Four strictly correlated electrons in a row of three model atoms

On a continuous line, the density ρ is a sum of normalized peaks, with weights 1 for exp(−2|x|), 2 for exp(−1.5|x − 6|) and 1 for exp(−1.5|x − 11|). Pairs at distance d repel with w = 1/d. V is the least mean repulsion of any plan, a joint distribution of the four positions with density ρ.

Bounds on the repulsion are rounded outwards (lower ones down, upper ones up), but the terms of a sum to the nearest. Gaps come from the printed numbers.

Let N(x) be the mean number to the left of x. For falling, convex w, Seidl's plan is optimal (Colombo, De Pascale and Di Marino): draw t uniformly from (0, 1), and put the electrons where N(x) = t, t + 1, t + 2 and t + 3. It keeps the count in every interval as steady as whole numbers allow. Here the electrons' territories meet at x = 2.37, 6.00 and 8.73.

To bound its energy, cut t into K equal slices. Since w is convex, a pair's mean repulsion in a slice is at least w at its mean distance (Jensen), and at most the chord of w there, drawn across all distances that the positions' ranges allow (w at the least, if they are unbounded). For K = 5, with the chords from unrounded positions:
t | ranges of the positions | mean positions | repulsion ≥ | ≤
0 to 0.2 | −∞ to −0.46, 2.37 to 4.93, 6.00 to 6.15, 8.73 to 10.39 | −0.96, 4.29, 6.07, 9.83 | 0.190 + 0.142 + 0.093 + 0.562 + 0.181 + 0.266 ≥ 1.43 | 1.87
0.2 to 0.4 | −0.46 to −0.11, 4.93 to 5.39, 6.15 to 6.34, 10.39 to 10.85 | −0.27, 5.18, 6.24, 10.65 | 0.183 + 0.154 + 0.092 + 0.943 + 0.183 + 0.227 ≥ 1.78 | 1.89
0.4 to 0.6 | −0.11 to 0.11, 5.39 to 5.66, 6.34 to 6.61, 10.85 to 11.15 | 0.000, 5.533, 6.466, 11.001 | 0.181 + 0.155 + 0.091 + 1.072 + 0.183 + 0.221 ≥ 1.90 | 2.00
0.6 to 0.8 | 0.11 to 0.46, 5.66 to 5.85, 6.61 to 7.07, 11.15 to 11.61 | 0.26, 5.76, 6.81, 11.35 | 0.182 + 0.153 + 0.090 + 0.952 + 0.179 + 0.220 ≥ 1.77 | 1.88
0.8 to 1 | 0.46 to 2.37, 5.85 to 6.00, 7.07 to 8.73, 11.61 to ∞ | 0.93, 5.93, 7.63, 12.28 | 0.200 + 0.149 + 0.088 + 0.588 + 0.157 + 0.215 ≥ 1.39 | 1.74

Averaging over the slices, with the last upper bound standing for V in gap/V:
K | V ≥ | V ≤ | gap/V | time
1 | 1.59 | no bound | – | 0.01 s
2 | 1.59 | 2.83 | 74% | 0.01 s
5 | 1.654 | 1.876 | 13% | 0.03 s
20 | 1.6746 | 1.6941 | 1.2% | 0.1 s
100 | 1.67622 | 1.67763 | 0.084% | 0.5 s
500 | 1.676321 | 1.676463 | 0.0085% | 2 s

The dual certificate is the Kantorovich potential u, whose slope at x is the leftward force from the other electrons when one is at x. With u(−∞) = 0, uncertified and from unrounded positions:
x | ρ | N(x) | the others | u′ | u
−1 | 0.14 | 0.068 | 4.2, 6.0, 9.7 | 0.07 | 0.51
0 | 1.0 | 0.500 | 5.5, 6.5, 11.0 | 0.06 | 0.57
1 | 0.14 | 0.933 | 6.0, 7.8, 12.3 | 0.07 | 0.64
2 | 0.022 | 0.993 | 6.0, 8.6, 13.9 | 0.09 | 0.72
3 | 0.019 | 1.010 | −2.0, 6.0, 8.9 | 0.10 | 0.81
4 | 0.075 | 1.050 | −1.2, 6.0, 9.5 | 0.24 | 0.96
5 | 0.33 | 1.223 | −0.4, 6.2, 10.5 | 0.73 | 1.39
6 | 1.5 | 2.000 | −3.8, 2.4, 8.7 | 0.05 | 2.30
7 | 0.34 | 2.778 | 0.4, 5.8, 11.5 | −0.71 | 1.42
8 | 0.083 | 2.956 | 1.2, 6.0, 12.6 | −0.22 | 1.01
9 | 0.054 | 3.014 | −1.8, 3.2, 6.0 | −0.15 | 0.85
10 | 0.17 | 3.109 | −0.8, 4.5, 6.1 | −0.11 | 0.73
11 | 0.75 | 3.499 | 0.0, 5.5, 6.5 | −0.09 | 0.63
12 | 0.17 | 3.888 | 0.7, 5.9, 7.4 | −0.08 | 0.54
13 | 0.037 | 3.975 | 1.5, 6.0, 8.3 | −0.07 | 0.46

Moving the peaks, with their shapes fixed (K = 200):
centres | V ≥ | V ≤
0, 3, 5.5 | 2.57435 | 2.57512
0, 4.5, 8.25 | 1.97201 | 1.97260
0, 9, 16.5 | 1.38976 | 1.39035
0, 12, 22 | 1.24957 | 1.25030